The best shape of cluster for the ionic t–V model on the Bernal bilayer of honeycomb lattices at n = 1/2

Spinless fermions move on an infinite two-dimensional lattice with sites A, B, C and D in each cell. Each cell's bonds, with the far end's cell offset in brackets, are of three types:
  α (in the layers): A–B, B–A(1,0), B–A(0,1)
  β (in the layers): C–D, D–C(1,0), D–C(0,1)
  γ (between the layers): B–C
Coordination numbers are 3 for A and D, and 4 for B and C.

  H = Σ_bonds [−t T_ij + V q_i q_j] + Σ_sites ε q_i,

with T_ij = c†_i c_j + h.c. and q_i = n_i − ½. Here t = 1 and V = 0.5; ε = 2 on A and C; ε = −2 on B and D. There are n = 1/2 fermions per site, or 2 per cell, and e is the ground-state energy per site.

Which of these clusters of eight sites gives the highest lower bound on e? Sites are named by position, so B10 is site B of cell (1,0).
  (a) B02 C10 D10 B11 C11 A12 B12 C20
  (b) A01 B01 D01 A02 B10 A11 B11 C11
  (c) B01 C01 D01 B02 C02 B10 A11 C11
  (d) B01 D01 A02 B02 D10 A11 B11 C11
  (e) C01 D01 C10 D10 A11 B11 C11 A12
  (f) D01 D10 A11 B11 C11 D11 A12 A21
  (g) B00 C00 D00 A01 B01 C01 B10 C10
  (h) B00 C00 D00 A01 B01 C01 A10 A11
  (i) D00 B01 C01 D01 B10 C10 D10 A11

Bounds are rounded outwards (lower ones down, upper ones up). Gaps come from the printed numbers.

Averaging a ground state over the lattice's symmetries keeps its energy and gives equivalent terms equal means. So if a cluster operator h has the same total coefficient, for each type of term, as one cell of H − μ Σ q_i, then 4e = ⟨h⟩, which is at least the lowest level λ of h over all sectors of particle number. Each bound has its own best μ, and a cluster's means refer to a mixture of the lowest states of h with the right density. A cell has three α bonds, three β bonds and one γ bond, so with the sites numbered as listed, equal weights are:
cluster | bonds | shape | weight of a bond (α, β, γ) | of a site (A, B, C, D)
(a) | α 16 46 67, β 23 35 38, γ 45 | tree | 1, 1, 1 | 1, 1/3, 1/3, 1
(b) | α 12 24 26 56 67, β 38, γ 78 | tree | 3/5, 3, 1 | 1/3, 1/3, 1, 1
(c) | α 17 67, β 23 35 38, γ 12 45 | tree | 3/2, 1, 1/2 | 1, 1/3, 1/3, 1
(d) | α 13 16 34 67, β 28 58, γ 78 | tree | 3/4, 3/2, 1 | 1/2, 1/3, 1, 1/2
(e) | α 56 68, β 12 27 34 47, γ 67 | tree | 3/2, 3/4, 1 | 1/2, 1, 1/3, 1/2
(f) | α 34 47 48, β 15 25 56, γ 45 | tree | 1, 1, 1 | 1/3, 1, 1, 1/3
(g) | α 14 45, β 23 36 38, γ 12 56 78 | 6-ring, two dangling sites | 3/2, 1, 1/3 | 1, 1/3, 1/3, 1
(h) | α 14 17 45 58, β 23 36, γ 12 56 | 6-ring, two dangling sites | 3/4, 3/2, 1/2 | 1/3, 1/2, 1/2, 1
(i) | α 28 58, β 13 16 34 67, γ 23 56 | 6-ring, two dangling sites | 3/2, 3/4, 1/2 | 1, 1/2, 1/2, 1/3

Upper bounds come from trial states. Uncorrelated sites, filled at random so as to minimize just the on-site terms, have energy −1.21875. A Hartree–Fock state with about equal densities on equivalent sites gives e ≤ −1.5042. Separate strips holding 19/21 of the bonds, in matrix-product states of bond dimension 50, give e ≤ −1.4788. A gap is the distance from a lower bound to −1.5042, relative to the energy −1.21875 + 1.5042 ≈ 0.2855 gained over the uncorrelated sites.

Each bound is at its best μ. N lists the particle numbers in one optimal mixture, with uncertified probabilities.
cluster | equal weights | optimized weights | gap | N | seconds
(a) | −1.6890 | −1.6337 | 45% | 4 | 0.1
(b) | −1.8386 | −1.7685 | 93% | 3 (0.089), 4 (0.827), 5 (0.080), others (0.004) | 0.2
(c) | −1.7285 | −1.6918 | 66% | 3 (0.09), 4 (0.91) | 0.2
(d) | −1.6460 | −1.6424 | 48% | 3 (0.13), 5 (0.87) | 0.1
(e) | −1.6423 | −1.6374 | 47% | 3 (0.79), 4 (0.14), 5 (0.07) | 0.1
(f) | −1.6114 | −1.6114 | 38% | 4 | <0.1
(g) | −1.7091 | −1.6906 | 65% | 3 (0.10), 4 (0.90) | 0.1
(h) | −1.6447 | −1.6442 | 49% | 3 (0.70), 4 (0.30) | <0.1
(i) | −1.6447 | −1.6442 | 49% | 4 (0.30), 5 (0.70) | <0.1

Cluster (f) is best either way. More bonds do not settle it: (g) has 8, against 7 in (f). Reweighting helps (b) most, by 0.0701.

The weights of (b), at μ = −2.7, round to
  h = −0.01(T_12 + T_24)/2 − 0.99 T_26 − 0.99 T_56 − 1.01 T_67 − 3 T_38 − T_78 − 0.02(q_1 q_2 + q_2 q_4)/2 + 0.47 q_2 q_6 + 0.44 q_5 q_6 + 0.61 q_6 q_7 + 1.5 q_3 q_8 + 0.5 q_7 q_8 + 0.01(q_1 + q_4)/2 + 4.69 q_6 + 0.17 q_2 + 0.18 q_5 + 0.35 q_7 + 4.7 q_8 + 0.7 q_3.
With 0, 1, 2, … fermions the lowest levels are about −4.53, −6.41, −7.071, −7.074, −7.074, −7.073, −7.071, −1.11, 6.27. The proved minimum gives e ≥ −7.0745/4 ≥ −1.7687. A separate certificate, not shown, has less rounded coefficients, and its own minimum over all particle numbers gives −1.7685.

The weights of (a), at μ = 0, round to
  h = −1.58(T_16 + T_67)/2 − 1.42 T_46 − 1.58(T_23 + T_38)/2 − 1.42 T_35 − T_45 + 0.61(q_1 q_6 + q_6 q_7)/2 + 0.89 q_4 q_6 + 0.61(q_2 q_3 + q_3 q_8)/2 + 0.89 q_3 q_5 + 0.5 q_4 q_5 + 2 q_6 + 0.2(q_1 + q_7)/2 − 2.2 q_4 − 0.2(q_2 + q_8)/2 + 2.2 q_5 − 2 q_3.
The levels are about 0.87, −2.90, −6.14, −6.533, −6.535, −6.533, −6.14, −2.90, 0.87. The proved minimum gives e ≥ −6.5348/4 = −1.6337.

For (f) the weights, at μ = 0, round to
  h = −3(T_34 + T_47 + T_48)/3 − 3(T_15 + T_25 + T_56)/3 − T_45 + 1.5(q_3 q_4 + q_4 q_7 + q_4 q_8)/3 + 1.5(q_1 q_5 + q_2 q_5 + q_5 q_6)/3 + 0.5 q_4 q_5 + 2(q_3 + q_7 + q_8)/3 − 2 q_4 + 2 q_5 − 2(q_1 + q_2 + q_6)/3.
The levels are about 0.87, −3.07, −4.80, −5.62, −6.445, −5.62, −4.80, −3.07, 0.87. The proved minimum gives e ≥ −6.4455/4 ≥ −1.6114.

The gap 0.1072 of (f) splits among the terms of H by the difference of their uncertified means:
term | coefficient per site | mean in the bound | in the best trial state | part of the gap
T_ij on α bonds | −0.75 | 0.4045 | 0.2919 | 0.0845
T_ij on β bonds | −0.75 | 0.4045 | 0.2919 | 0.0845
T_ij on γ bonds | −0.25 | 0.2171 | 0.2672 | −0.0125
q_i q_j on α bonds | 0.375 | −0.1935 | −0.1940 | −0.0002
q_i q_j on β bonds | 0.375 | −0.1935 | −0.1940 | −0.0002
q_i q_j on γ bonds | 0.125 | −0.1283 | −0.1821 | −0.0067
q_i on A | 0.5 | −0.4503 | −0.4262 | 0.0121
q_i on B | −0.5 | 0.3388 | 0.4052 | −0.0332
q_i on C | 0.5 | −0.3388 | −0.4052 | −0.0332
q_i on D | −0.5 | 0.4503 | 0.4262 | 0.0121

Two shapes can share H, each adding its own λ. Pairing (f) with (a) gives −1.5222, with (b) −1.5223, with (g) −1.5224, with (c) −1.5224, with (h) −1.5672, with (i) −1.5672, with (e) −1.5749 and with (d) −1.5752.

Result: −1.5222 ≤ e ≤ −1.5042, a gap of 6.3%. The lower bound comes from pairing (f) with (a), by a separate certificate that is not shown.

With V set to zero, the optimized bounds become (a) −1.4733, (b) −1.5949, (c) −1.5284, (d) −1.4879, (e) −1.4838, (f) −1.4574, (g) −1.5265, (h) −1.4864 and (i) −1.4864, so the lead is unchanged.